Counting the bound states of the well e^(−r) − e^(−3r)/2

In the continuum in three dimensions, H = −∇² + V(r) (ħ = 1, mass ½), with V(r) = −150(e^(−r) − e^(−3r)/2). For E = 0, −10 and −30, limit the number N(ℓ) of levels below E with angular momentum ℓ, and the total Σ(2ℓ + 1)N(ℓ).

Limits and their constants are rounded outwards to the digits shown (lower ones down, upper ones up), before being turned into whole counts. The tables' limits and the percentages come from the printed numbers.

In t = ln r, N(ℓ) counts the levels of −d²/dt² − q below −λ², where λ = ℓ + ½ and q = r²(E − V). At E = 0, q = 75r²(2 − e^(−2r))e^(−r), which peaks at r ≈ 2.0. As q ≤ 80.49 ≤ 9.5², only ℓ ≤ 8 can count (Hardy). Each nodal interval needs its own share of ∫q₊^p dt, where q₊ = max(q, 0) (Bargmann for p = 1, otherwise Glaser–Martin–Grosse–Thirring):
∫q₊ dt = 425/3 ≈ 141.67, times 1/2, gives N ≤ 70.84/λ
∫q₊² dt = 761875/96 ≈ 7936.2, times 3/16, gives N ≤ 1489/λ³
∫q₊⁴ dt ≈ 3.6110×10⁷, times 945/8192, gives N ≤ 4166000/λ⁷
Solvable wells in t, with y ∝ r^b, give both limits. Pöschl and Teller's c + Ay/(1 + y)² has ⌈(√(A + b²/4) − 2√(λ² − c))/b − ½⌉ levels. A negative count means none. Interval arithmetic proves:
(a) Aimed at ℓ = 6, y = r/2 allows q ≥ −250 + 1320y/(1 + y)², so N ≥ ⌈35.835 − 2√(λ² + 250)⌉.
(b) Aimed at ℓ = 0, y = (r/1.6)² allows q ≥ −7.44 + 288y/(1 + y)², so N ≥ ⌈8.000 − √(λ² + 7.44)⌉.
(c) Aimed at ℓ = 6, y = (r/2)² allows q ≤ 0.94 + 320y/(1 + y)², so N ≤ ⌈8.459 − √(λ² − 0.94)⌉ for λ² > 0.94.
(d) Aimed at ℓ = 0, y = (r/1.9)² allows q ≤ 336y/(1 + y)², so N ≤ ⌈8.679 − λ⌉.
The table has the three integral limits that depend on λ, which are to be rounded down, and the lettered ones, which are to be rounded up. Then come the range that all the limits prove, and the true N from a validated node count.
ℓ | p=1 | p=2 | p=4 | (a) | (b) | (c) | (d) | proved | N
0 | 141.7 | 12000 | 534000000 | 4.19 | 5.22 | none | 8.18 | 6–9 | 7
1 | 47.3 | 442 | 244000 | 4.07 | 4.88 | 7.32 | 7.18 | 5–8 | 6
2 | 28.4 | 95.3 | 6830 | 3.81 | 4.30 | 6.16 | 6.18 | 5–7 | 6
3 | 20.3 | 34.8 | 648 | 3.44 | 3.56 | 5.10 | 5.18 | 4–6 | 5
4 | 15.8 | 16.4 | 112 | 2.95 | 2.73 | 4.07 | 4.18 | 3–5 | 4
5 | 12.9 | 8.95 | 27.4 | 2.35 | 1.86 | 3.05 | 3.18 | 3–4 | 3
6 | 10.9 | 5.43 | 8.50 | 1.64 | 0.95 | 2.04 | 2.18 | 2–3 | 2
7 | 9.45 | 3.53 | 3.13 | 0.83 | 0.01 | 1.03 | 1.18 | 1–2 | 1
8 | 8.34 | 2.43 | 1.30 | −0.07 | −0.93 | 0.02 | 0.18 | 0–1 | 0
The total, 200, is bracketed by 6 + 15 + 25 + 28 + 27 + 33 + 26 + 15 = 175 and 9 + 24 + 35 + 42 + 45 + 44 + 39 + 30 + 17 = 285. For ℓ ≤ 8, Bargmann alone allows 1230, and all the integrals 912. Numerically, as λ rises from ½, N drops at λ ≈ 1.41, 2.75, 3.99, 5.18, 6.31, 7.40 and 8.46. These have Σλ ≈ 35.50 and Σλ³ ≈ 1488, which are 50% and 99.9% of their Lieb–Thirring limits, 70.84 and 1489.

At E = −10, q = 5r²(−2 + 30e^(−r) − 15e^(−3r)), which peaks at r ≈ 1.5 and vanishes at 2.71. As q ≤ 50.96 ≤ 7.5², only ℓ ≤ 6 can count. The integrals are about 67.941, 2428.5 and 4462100, so N ≤ 33.98/λ, 455.4/λ³ and 514800/λ⁷.
Morse's c + A(2y − y²) has ⌈(√A − √(λ² − c))/|b| − ½⌉ levels.
(a) Aimed at ℓ = 4, y = (r/1.5)^(5/4) allows q ≥ −12.24 + 63(2y − y²), so N ≥ ⌈5.849 − 4√(λ² + 12.24)/5⌉.
(b) Aimed at ℓ = 0, y = (r/1.6)^(3/2) allows q ≥ −1.42 + 49(2y − y²), so N ≥ ⌈25/6 − 2√(λ² + 1.42)/3⌉.
(c) Aimed at ℓ = 4, y = (r/1.4)³ allows q ≤ 10.52 + 168y/(1 + y)², so N ≤ ⌈3.850 − 2√(λ² − 10.52)/3⌉ for λ² > 10.52.
(d) Aimed at ℓ = 0, y = (r/1.1)^(5/2) allows q ≤ 0.07 + 272y/(1 + y)², so N ≤ ⌈6.116 − 4√(λ² − 0.07)/5⌉.
ℓ | p=1 | p=2 | p=4 | (a) | (b) | (c) | (d) | proved | N
0 | 67.96 | 3650 | 65900000 | 3.02 | 3.30 | none | 5.78 | 4–6 | 4
1 | 22.7 | 135 | 30200 | 2.80 | 2.88 | none | 4.94 | 3–5 | 4
2 | 13.6 | 29.2 | 844 | 2.40 | 2.32 | none | 4.13 | 3–5 | 3
3 | 9.71 | 10.7 | 80.1 | 1.89 | 1.70 | 2.98 | 3.33 | 2–3 | 3
4 | 7.56 | 4.998 | 13.8 | 1.28 | 1.06 | 1.78 | 2.53 | 2 | 2
5 | 6.18 | 2.74 | 3.39 | 0.63 | 0.41 | 0.89 | 1.73 | 1 | 1
6 | 5.23 | 1.66 | 1.06 | −0.06 | −0.24 | 0.10 | 0.93 | 0–1 | 0
The total, 81, is bracketed by 4 + 9 + 15 + 14 + 18 + 11 = 71 and 6 + 15 + 25 + 21 + 18 + 11 + 13 = 109.

At E = −30, q = 15r²(−2 + 10e^(−r) − 5e^(−3r)), which peaks at r ≈ 0.99 and vanishes at 1.59. As q ≤ 21.46 ≤ 5.5², only ℓ ≤ 4 can count. The integrals are about 24.928, 368.68 and 118840, so N ≤ 12.47/λ, 69.13/λ³ and 13710/λ⁷.
(a) Aimed at ℓ = 3, y = (r/0.99)^(5/4) allows q ≥ −12.59 + 34(2y − y²), so N ≥ ⌈4.164 − 4√(λ² + 12.59)/5⌉.
(b) Aimed at ℓ = 0, y = r^(3/2) allows q ≥ −1.78 + 21(2y − y²), so N ≥ ⌈2.555 − 2√(λ² + 1.78)/3⌉.
(c) Aimed at ℓ = 3, y = (r/0.93)⁴ allows q ≤ 6.57 + 64y/(1 + y)², so N ≤ ⌈1.562 − √(λ² − 6.57)/2⌉ for λ² > 6.57.
(d) Aimed at ℓ = 0, y = (r/0.87)^(5/2) allows q ≤ 0.1 + 92y/(1 + y)², so N ≤ ⌈3.370 − 4√(λ² − 0.1)/5⌉.
ℓ | p=1 | p=2 | p=4 | (a) | (b) | (c) | (d) | proved | N
0 | 24.94 | 554 | 1760000 | 1.29 | 1.60 | none | 3.07 | 2–4 | 2
1 | 8.32 | 20.5 | 803 | 1.08 | 1.21 | none | 2.20 | 2–3 | 2
2 | 4.99 | 4.43 | 22.5 | 0.69 | 0.66 | none | 1.39 | 1–2 | 1
3 | 3.57 | 1.62 | 2.14 | 0.17 | 0.05 | 0.38 | 0.59 | 1 | 1
4 | 2.78 | 0.76 | 0.37 | −0.43 | −0.58 | −0.28 | −0.22 | 0 | 0
The total, 20, is bracketed by 2 + 6 + 5 + 7 = 20 and 4 + 9 + 10 + 7 = 30.